Deep tunnelling of CF₃ in 1-bromo-1,1-dichloro-2,2,2-trifluoroethane

The CF₃ group of 1-bromo-1,1-dichloro-2,2,2-trifluoroethane (SMILES FC(F)(F)C(Cl)(Cl)Br) turns about its C–C bond. In cm⁻¹, on 2π-periodic functions,

H = −0.23 d²/dφ² + V, V = 3164(1 − cos 3φ)/2 + 81(1 − cos 6φ)/2.

V was fitted to MP2/def2-TZVP energies along a relaxed scan, and F = 0.23 comes from the reduced moment of inertia; the rounded numbers define H.

The ground state, of energy E₀, has period 2π/3. The lowest level whose state gains a phase exp(2πi/3) over that angle lies higher by δ. Bound δ without subtracting two energies. All claims are about this model, not about experiment.

Bounds on E₀, δ and the integrals M and R are rounded outwards (lower ones down, upper ones up), but the tabulated q± and ψ± to the nearest. Ratios, percentages and bounds on δ come from the printed numbers.

Put θ = 3φ, let ψ be the ground state, and write M = ∫ψ² dθ and R = ∫ψ⁻² dθ over one period. Write the other state as fψ, with f(θ + 2π) = exp(2πi/3)f(θ). Then δ = min 2.07∫ψ²|f′|²/∫ψ²|f|². Over any period f changes by √3|f|, so by Cauchy–Schwarz 3|f|² ≤ R∫ψ²|f′|², and δ ≥ 6.21/(MR). Since 4·81 < 3164, V rises all the way from θ = 0 to π, and ψ falls. Now try f = 1 + (exp(2πi/3) − 1)t, with t(θ) = R⁻¹∫₀^θ ψ⁻². It has |f|² = 1 − 3t(1 − t), and ψ²t ≤ θ/R up to π, so ∫ψ²|f|² ≥ M − 3π²/R and δ ≤ 6.21/(MR − 3π²).

A rough E₀ is enough. With c = cos θ, exp(20.4c) has local energy 801.5488 − 1539.772c + 780.4512c² ≥ 42.08, which is Barta's lower bound. The state cos^80(θ/2) has ⟨c⟩ = 80/81 and energy 2.07·80²/636 + 3164/162 + 81·161/(81·82) ≈ 20.830 + 19.531 + 1.963. So 42.08 ≤ E₀ ≤ 42.33.

Start at the barrier top with ψ = 1, ψ′ = 0, and follow ψ″ = qψ, q = (V − E₀)/2.07, into the well. By Sturm's comparison a larger q makes ψ larger. On 6 steps of 30°, use q₊ = (max V − 42.08)/2.07 or q₋ = (min V − 42.33)/2.07, with values of ψ± at each step's end:

θ | V | q₋ | q₊ | ψ₋ | ψ₊
180° to 150° | 3164.0 to 2972.3 | 1415 | 1508 | 1.80×10⁸ | 3.39×10⁸
150° to 120° | 2972.3 to 2433.8 | 1155 | 1416 | 1.01×10¹⁶ | 1.24×10¹⁷
120° to 90° | 2433.8 to 1663.0 | 782.9 | 1155 | 2.59×10²² | 6.99×10²⁴
90° to 60° | 1663.0 to 851.8 | 391.0 | 783.1 | 9.80×10²⁶ | 1.79×10³¹
60° to 30° | 851.8 to 232.2 | 91.72 | 391.1 | 2.26×10²⁹ | 6.78×10³⁵
30° to 0° | 232.2 to 0.0 | −20.45 | 91.84 | held | 1.57×10³⁸

The first entries are cosh(37.62π/6) and cosh(38.84π/6). ψ₋ is held constant from the step on which it would turn down, since the true ψ keeps rising. Integrating exactly, M ≤ 2∫ψ₊² ≤ 2.57×10⁷⁵ and R ≤ 2∫ψ₋⁻² ≤ 0.0532, which already proves δ ≥ 4.54×10⁻⁷⁴ cm⁻¹. The table refines the steps, and its starred rows use 42.32 ≤ E₀ ≤ 42.3201, from 37 plane waves and a Schur complement.

steps | M | R | δ | upper/lower | time
6 | [5.89×10⁵⁸, 2.57×10⁷⁵] | [0.0514, 0.0532] | [4.54×10⁻⁷⁴, 2.06×10⁻⁵⁷] | 4.5×10¹⁶ | 1 ms
20 | [1.53×10⁶⁵, 1.45×10⁷⁰] | [0.05149, 0.05165] | [8.29×10⁻⁶⁹, 7.89×10⁻⁶⁴] | 95000 | 2 ms
100 | [1.62×10⁶⁷, 1.62×10⁶⁸] | [0.0515003, 0.0515093] | [7.44×10⁻⁶⁷, 7.45×10⁻⁶⁶] | 10 | 10 ms
500 | [4.04×10⁶⁷, 6.51×10⁶⁷] | [0.0515011, 0.0515043] | [1.85×10⁻⁶⁶, 2.99×10⁻⁶⁶] | 1.62 | 40 ms
2500 | [4.85×10⁶⁷, 5.42×10⁶⁷] | [0.0515015, 0.0515038] | [2.22×10⁻⁶⁶, 2.49×10⁻⁶⁶] | 1.12 | 200 ms
2500* | [4.85×10⁶⁷, 5.32×10⁶⁷] | [0.05150348, 0.05150368] | [2.26×10⁻⁶⁶, 2.49×10⁻⁶⁶] | 1.10 | 200 ms
20000* | [5.053×10⁶⁷, 5.112×10⁶⁷] | [0.051503560, 0.051503586] | [2.358×10⁻⁶⁶, 2.387×10⁻⁶⁶] | 1.012 | 1.5 s

At 2500 steps the rough E₀ accounts for 16% of ln(upper/lower). In the end E₀ is known to 0.0001 cm⁻¹ and δ to 2.9×10⁻⁶⁸, or 1.2% of itself; subtraction would need both levels to 70 digits (uncertified, it gives 2.3725×10⁻⁶⁶). Half a tunnelling period of the CF₃ group in 1-bromo-1,1-dichloro-2,2,2-trifluoroethane is about 7.1×10⁵⁴ s. Mathieu's deep-well formula 12.42·√(2/π)·s^(3/4)·exp(−4√s), with s = 3164/2.07 ≈ 1528.50 and the term 81(1 − cos 6φ)/2 ignored, gives 2.93×10⁻⁶⁵, or 12.4 times the lower bound.

Gaps and ratios use the printed bounds unless stated. Intermediate decimals and uncertified values are each rounded from full precision. The final bounds are the row with 20000 steps, and the worked staircase is the first row.